Bottom of the lowest band, from local energies, in a hexagonal lattice with space group P6̄m2

A particle in the infinite continuum has H = −∇² + V, where

V = 0.4 C₁ − 0.5 C₂
C₁ = sin x − sin y − sin(x − y)
C₂ = [cos x + cos y + cos(x − y)] cos z

The coordinates are the phases bᵢ·r of the cell's reciprocal basis, so ∇² = ∂x² + ∂x∂y + ∂y² + 0.5∂z², with energies in units of ħ²b₁²/2m. Reciprocal vectors G = (h, j, l) have integer entries, and |G|² = h² + hj + j² + 0.5l². Bound the least energy E₀, which is measured from V's mean.

Bounds and percentage ranges are rounded outwards (lower limits down, upper ones up). Percentages come from the printed numbers.

Term by term V ≥ −(0.4×3 + 0.5×3) = −2.7, and subdividing the cell proves V ≥ v = −1.79. To improve on E₀ ≥ −1.79, write H = (∇ + ∇S)†·(∇ + ∇S) + ε, with S real and periodic. Here ε = V + ∇²S − |∇S|² is the local energy of exp(−S). The first term is nonnegative and annihilates exp(−S), so min ε ≤ E₀ ≤ max ε (Barta).

Build S from C₁ and C₂. Each symmetrized wave C below has −∇²C = tC, so its coefficient in ∇Cᵢ·∇Cⱼ is that in CᵢCⱼ times (tᵢ + tⱼ − t)/2.

wave | t | size at most
C₁ | 1 | 3
C₂ | 1.5 | 3
C₃ = cos x + cos y + cos(x − y) | 1 | 3
C₄ = [sin x − sin y − sin(x − y)] cos z | 1.5 | 3
C₅ = cos 2z | 2 | 1
C₆ = cos(2x − y) + cos(x − 2y) + cos(x + y) | 3 | 3
C₇ = [cos x + cos y + cos(x − y)] cos 2z | 3 | 3
C₈ = cos 2x + cos 2y + cos(2x − 2y) | 4 | 3
C₉ = [sin 2x − sin 2y − sin(2x − 2y)] cos z | 4.5 | 3
C₁₀ = [cos(2x − y) + cos(x − 2y) + cos(x + y)] cos 2z | 5 | 3
C₁₁ = [cos 2x + cos 2y + cos(2x − 2y)] cos 2z | 6 | 3

C₁² = 3/2 − C₃ + C₆ − (1/2) C₈, so |∇C₁|² = 3/2 − (1/2) C₃ − (1/2) C₆ + (1/2) C₈
C₁C₂ = −C₄ + (1/2) C₉, so ∇C₁·∇C₂ = −(1/2) C₄ − (1/2) C₉
C₂² = 3/4 + (1/2) C₃ + (3/4) C₅ + (1/2) C₆ + (1/2) C₇ + (1/4) C₈ + (1/2) C₁₀ + (1/4) C₁₁, so |∇C₂|² = 9/8 + (1/2) C₃ + (3/8) C₅ − (1/8) C₈ − (1/2) C₁₀ − (3/8) C₁₁

For S = s₁C₁ + s₂C₂, ε has mean −1.5 s₁² − 1.125 s₂², and its terms include C₁ times 0.4 − s₁ and C₂ times −0.5 − 1.5 s₂.

The coefficients 0.4 and −1/3 would make ∇²S cancel V. Tuned for a term-by-term estimate, S = 0.17 C₁ − 0.33 C₂ gives
ε = −0.1658625 + 0.23 C₁ − 0.005 C₂ − 0.04 C₃ − 0.0561 C₄ − 0.0408375 C₅ + 0.01445 C₆ − 0.0008375 C₈ − 0.0561 C₉ + 0.05445 C₁₀ + 0.0408375 C₁₁.
The waves add up to at most 1.5342 in size, so E₀ ≥ −1.701.

Tuned for the true minimum, S = 0.3 C₁ − 0.22 C₂ gives
ε = −0.18945 + 0.1 C₁ − 0.17 C₂ + 0.0208 C₃ − 0.066 C₄ − 0.01815 C₅ + 0.045 C₆ − 0.03895 C₈ − 0.066 C₉ + 0.0242 C₁₀ + 0.01815 C₁₁.
At (π, π/2, π), ε ≈ −0.640, and subdivision proves −0.658 ≤ ε ≤ 0.52 everywhere.

Since min ε is concave in S, it can be maximized numerically, and then proved by subdivision. The listed waves join S in order of their terms' sizes in the last ε above. The shortfall is measured from the upper end of −0.3643 ≤ E₀ ≤ −0.3642, which Ritz's method and a Schur complement give in 804 fully symmetric functions (the ground state is positive, so it has that symmetry).

waves in S | rounded coefficients of C₁, C₂ | E₀ ≥ | relative shortfall | time
C₁ and C₂ | 0.30, −0.22 | −0.657 | 80% | 80 ms
+ C₄, C₉ | 0.27, −0.30 | −0.529 | 45% | 0.3 s
+ C₆, C₈, C₁₀ | 0.28, −0.29 | −0.496 | 36% | 0.7 s
+ C₃, C₅, C₇, C₁₁ | 0.32, −0.31 | −0.459 | 26% | 3.4 s
+ 11 more from the previous row's ε | 0.36, −0.30 | −0.396 | 8.7% | 0.7 s

The dual of the first row minimizes the energy over densities subject only to the uncertainty relation ⟨−∇²⟩ ≥ (1/4) ⟨C₁⟩²/⟨3/2 − (1/2) C₃ − (1/2) C₆ + (1/2) C₈⟩ and those for other mixtures of C₁ and C₂. These means are uncertified:

mean of | relaxed density | ground state
C₁ | −1.6 | −1.2
C₂ | 0.80 | 0.50
−∇² | 0.37 | 0.37

Second-order perturbation theory gives −0.4²×(3/2)/1 − 0.5²×(3/4)/1.5 ≈ −0.3650, which is provably too low, by 0.19% to 0.22% of |E₀|.